Testing eight moments of four fermion modes

The c are fermion operators, and n = c†c. Does any state have these means?
  (a) ⟨n₁⟩ = 0.5, ⟨n₃⟩ = 0.4, ⟨n₄⟩ = 0.2, ⟨n₁n₃⟩ = 0.2, ⟨n₂n₄⟩ = 0.1, ⟨c†₁c₃⟩ = −0.3, ⟨n₁c†₂c₄⟩ = 0, ⟨c†₁c†₄c₃c₂⟩ = 0.1
  (b) ⟨n₁⟩ = 0.15, ⟨n₃⟩ = 0.45, ⟨n₄⟩ = 0.6, ⟨n₁n₃⟩ = 0.15, ⟨n₂n₄⟩ = 0.05, ⟨c†₁c₃⟩ = −0.2, ⟨n₁c†₂c₄⟩ = 0.15, ⟨c†₁c†₄c₃c₂⟩ = 0
  (c) ⟨n₁⟩ = 0.24, ⟨n₃⟩ = 0.84, ⟨n₄⟩ = 0.58, ⟨n₁n₃⟩ = 0.14, ⟨n₂n₄⟩ = 0.06, ⟨c†₁c₃⟩ = −0.18, ⟨n₁c†₂c₄⟩ = 0.12, ⟨c†₁c†₄c₃c₂⟩ = −0.48
  (d) ⟨n₁⟩ = 0.2, ⟨n₃⟩ = 0.9, ⟨n₄⟩ = 0.6, ⟨n₁n₃⟩ = 0, ⟨n₂n₄⟩ = 0.2, ⟨c†₁c₃⟩ = −0.4, ⟨n₁c†₂c₄⟩ = −0.1, ⟨c†₁c†₄c₃c₂⟩ = 0.3

(a) For A = x₁·n₁ + x₂·c†₁c₃ + x₃·c†₂c₄ with real x, every state has ⟨A†A⟩ = xᵀMx ≥ 0 (the G condition). Here Mᵢⱼ is the real part of ⟨Oᵢ†Oⱼ⟩, for the operators O in A. The given means are real, so the adjoint of each operator has the same mean:
  M₁₁ = ⟨n₁⟩; M₁₂ = ⟨c†₁c₃⟩; M₁₃ = ⟨n₁c†₂c₄⟩
  M₂₂ = ⟨n₃⟩ − ⟨n₁n₃⟩; M₂₃ = −⟨c†₁c†₄c₃c₂⟩
  M₃₃ = ⟨n₄⟩ − ⟨n₂n₄⟩
With the given numbers, M = [[0.5, −0.3, 0], [−0.3, 0.2, −0.1], [0, −0.1, 0.1]]. No principal 2 × 2 minor is negative. Completing squares,
  10xᵀMx = (−x₂ + x₃)² + (−3x₁ + x₂)² − 4x₁².

The squared forms are independent, so a negative coefficient makes xᵀMx negative for some x, and no state has these means. For example, A = n₁ + 2c†₁c₃ + c†₂c₄ demands ⟨n₁⟩ + 4⟨n₃⟩ + ⟨n₄⟩ + 4⟨c†₁c₃⟩ − 4⟨n₁n₃⟩ − ⟨n₂n₄⟩ + 2⟨n₁c†₂c₄⟩ − 4⟨c†₁c†₄c₃c₂⟩ ≥ 0, but 0.5 + 4·0.4 + 0.2 + 4·(−0.3) − 4·0.2 − 0.1 − 4·0.1 = −0.2.

(b) With the given numbers, M = [[0.15, −0.2, 0.15], [−0.2, 0.3, 0], [0.15, 0, 0.55]]. Completing squares,
  20xᵀMx = (2/3)(−2x₁ + 3x₂)² + (1/3)(x₁ + 9x₃)² − 16x₃².

No state has these means: A = 3n₁ + 2c†₁c₃ − c†₂c₄ demands 9⟨n₁⟩ + 4⟨n₃⟩ + ⟨n₄⟩ + 12⟨c†₁c₃⟩ − 4⟨n₁n₃⟩ − ⟨n₂n₄⟩ − 6⟨n₁c†₂c₄⟩ + 4⟨c†₁c†₄c₃c₂⟩ ≥ 0, but 9·0.15 + 4·0.45 + 0.6 + 12·(−0.2) − 4·0.15 − 0.05 − 6·0.15 = −0.2.

(c) With the given numbers, M = [[0.24, −0.18, 0.12], [−0.18, 0.7, 0.48], [0.12, 0.48, 0.52]]. Completing squares,
  50xᵀMx = (3/4)(4x₁ − 3x₂ + 2x₃)² + (1/92)(57x₂ + 46x₃)² − (325/46)x₂².

No state has these means: A = n₁ + c†₁c₃ − c†₂c₄ demands ⟨n₁⟩ + ⟨n₃⟩ + ⟨n₄⟩ + 2⟨c†₁c₃⟩ − ⟨n₁n₃⟩ − ⟨n₂n₄⟩ − 2⟨n₁c†₂c₄⟩ + 2⟨c†₁c†₄c₃c₂⟩ ≥ 0, but 0.24 + 0.84 + 0.58 + 2·(−0.18) − 0.14 − 0.06 − 2·0.12 + 2·(−0.48) = −0.1.

(d) With the given numbers, M = [[0.2, −0.4, −0.1], [−0.4, 0.9, −0.3], [−0.1, −0.3, 0.4]]. Completing squares,
  10xᵀMx = (1/2)(2x₁ − 4x₂ − x₃)² + (x₂ − 5x₃)² − (43/2)x₃².

No state has these means: A = n₁ + c†₁c₃ + c†₂c₄ demands ⟨n₁⟩ + ⟨n₃⟩ + ⟨n₄⟩ + 2⟨c†₁c₃⟩ − ⟨n₁n₃⟩ − ⟨n₂n₄⟩ + 2⟨n₁c†₂c₄⟩ − 2⟨c†₁c†₄c₃c₂⟩ ≥ 0, but 0.2 + 0.9 + 0.6 + 2·(−0.4) − 0.2 + 2·(−0.1) − 2·0.3 = −0.1.